A Landau-level droplet of 20 bosons at L = 14 with contact repulsion: bounds from pair numbers

20 bosons in the plane are restricted to one Landau level, with orbitals of angular momentum 0, 1, 2, … and total angular momentum L = 14, which leaves 135 states. A pair of relative angular momentum m (even) has the energy V_m = 1 at m = 0 and 0 beyond. Bound the least interaction energy E.

After allowing for any numerical error, bounds are rounded outwards (lower ones down, upper ones up).

The energy is Σ V_m n_m, where n_m ≥ 0 is the mean number of pairs with that m, so conditions on the n_m bound it from below. The m of the 190 pairs sum to 20/2 times the part of L that isn't in the centre of mass, so Σ m n_m ≤ 20·14/2 = 140, a mean m ≤ 14/19. The optimum, on the convex hull of V_m, is n₀ = 120 and n₂ = 70, with V₀ = 1 and V₂ = 0, so E ≥ 120·1 + 70·0 → 120.00.

The guiding-centre structure factor at wave number √x is a mean square. Averaged over directions, that says S(x) = 10 exp(x/2) + Σ n_m L_m(x) ≥ 0, with Laguerre's L_m. That optimum satisfies this at all 19 points tried, so nothing is gained.

From above, the best single configuration, in the orbitals 0¹³ 2⁷ (exponents are occupations), has n₀, n₂, …, n₁₄ ≈ 131.38, 50.75, 7.88, 0, 0, 0, 0, 0 and, from all its unrounded n_m, E ≤ 131.38. Diagonalization gives 120.00, 70.00, 0, 0, 0, 0, 0, 0 and E ≤ 120.01. So the pair bound is already sharp, to within 10⁻⁶ before rounding.

For L = 11 to 16, the best of these methods, rerun at each L, put E in [135.00, 135.01], [130.00, 130.01], [125.00, 125.01], [120.00, 120.01], [115.00, 115.01], [110.00, 110.01]. So it falls strictly on reaching L = 12, 13, 14, 15 and 16, where the lowest state can't be a centre-of-mass excitation.